Diamagnetism and the Landau bound combined

(a) A particle in the plane has H = Π² + V, where Π = p − A and ħ = 2m = 1. The field curl A is B = 6r² − 2, and V = r². Enclose its lowest energy E₀ over all angular momenta.
(b) As in (a), with B = 8r² − 2.

Bounds are rounded outwards (lower ones down, upper ones up). Gaps and percentages come from the rounded numbers as printed.

(a) As [Π₁, Π₂] = iB, Π² − B is a square. By the diamagnetic inequality also Π² ≥ div W − W² for any radial field W, with div W = W′ + W/r. Mixing them in shares θ and 1 − θ gives H ≥ U = V + θB + (1 − θ)(div W − W²).

θ = 1 has U = 7r² − 2, and so E₀ ≥ −2.

θ = 0 with W = r has
  U = r² + (2 − r²) = 2
so E₀ ≥ 2.

θ = 1/4 with W = 9r/5 has
  U = r² + (1/4)(6r² − 2) + (3/4)(18/5 − 81r²/25) = 7r²/100 + 11/5
  U − 11/5 = 7r²/100 ≥ 0
so E₀ ≥ 11/5 = 2.2.

Upper bound. Take A azimuthal, of size 3r³/2 − r. Radial states see the potential 9r⁶/4 − 3r⁴ + 2r². Take ψ = (1 + 4r²/3)φ with φ = e^(−5r²/3), so that ψ′/φ = −40r³/9 − 2r/3. Averaging over the normalized φ², ⟨rⁿ⁺²⟩/⟨rⁿ⟩ = 3(n + 2)/20, so ⟨r²⟩ = 3/10, ⟨r⁴⟩ = 9/50, ⟨r⁶⟩ = 81/500, ⟨r⁸⟩ = 243/1250 and ⟨r¹⁰⟩ = 729/2500. Then
  norm = ⟨16r⁴/9 + 8r²/3 + 1⟩ = 8/25 + 4/5 + 1 = 53/25
  kinetic = ⟨1600r⁶/81 + 160r⁴/27 + 4r²/9⟩ = 16/5 + 16/15 + 2/15 = 22/5
  potential = ⟨4r¹⁰ + 2r⁸/3 − 79r⁶/36 + 7r⁴/3 + 2r²⟩ = 729/625 + 81/625 − 711/2000 + 21/50 + 3/5 = 3921/2000
and E₀ ≤ (22/5 + 3921/2000)/(53/25) = 12721/4240 < 3.001.

So 2.200 ≤ E₀ ≤ 3.001, a gap of 33% of ⟨Π²⟩ (2.45). Numerically (uncertified) E₀ ≈ 2.9609. On the same scale the lower bounds −2.000, 2.000 and 2.200 miss it by 202%, 39% and 31%, and the upper by 1.6%.

(b) θ = 1 has U = 9r² − 2, and so E₀ ≥ −2.

θ = 0 with W = r has
  U = r² + (2 − r²) = 2
so E₀ ≥ 2.

θ = 1/4 with W = 2r has
  U = r² + (1/4)(8r² − 2) + (3/4)(4 − 4r²) = 5/2
so E₀ ≥ 5/2 = 2.5.

Upper bound. Take A azimuthal, of size 2r³ − r. Radial states see the potential 4r⁶ − 4r⁴ + 2r². Take ψ = (1 + 2r²)φ with φ = e^(−2r²), so that ψ′/φ = −8r³. Averaging over the normalized φ², ⟨rⁿ⁺²⟩/⟨rⁿ⟩ = (n + 2)/8, so ⟨r²⟩ = 1/4, ⟨r⁴⟩ = 1/8, ⟨r⁶⟩ = 3/32 and ⟨r¹⁰⟩ = 15/128. Then
  norm = ⟨4r⁴ + 4r² + 1⟩ = 1/2 + 1 + 1 = 5/2
  kinetic = ⟨64r⁶⟩ = 6
  potential = ⟨16r¹⁰ − 4r⁶ + 4r⁴ + 2r²⟩ = 15/8 − 3/8 + 1/2 + 1/2 = 5/2
and E₀ ≤ (6 + 5/2)/(5/2) = 17/5 = 3.4.

So 2.50 ≤ E₀ ≤ 3.40, a gap of 31% of ⟨Π²⟩ (2.90). Numerically (uncertified) E₀ ≈ 3.337. On the same scale the lower bounds −2.00, 2.00 and 2.50 miss it by 184%, 46% and 29%, and the upper by 2.2%.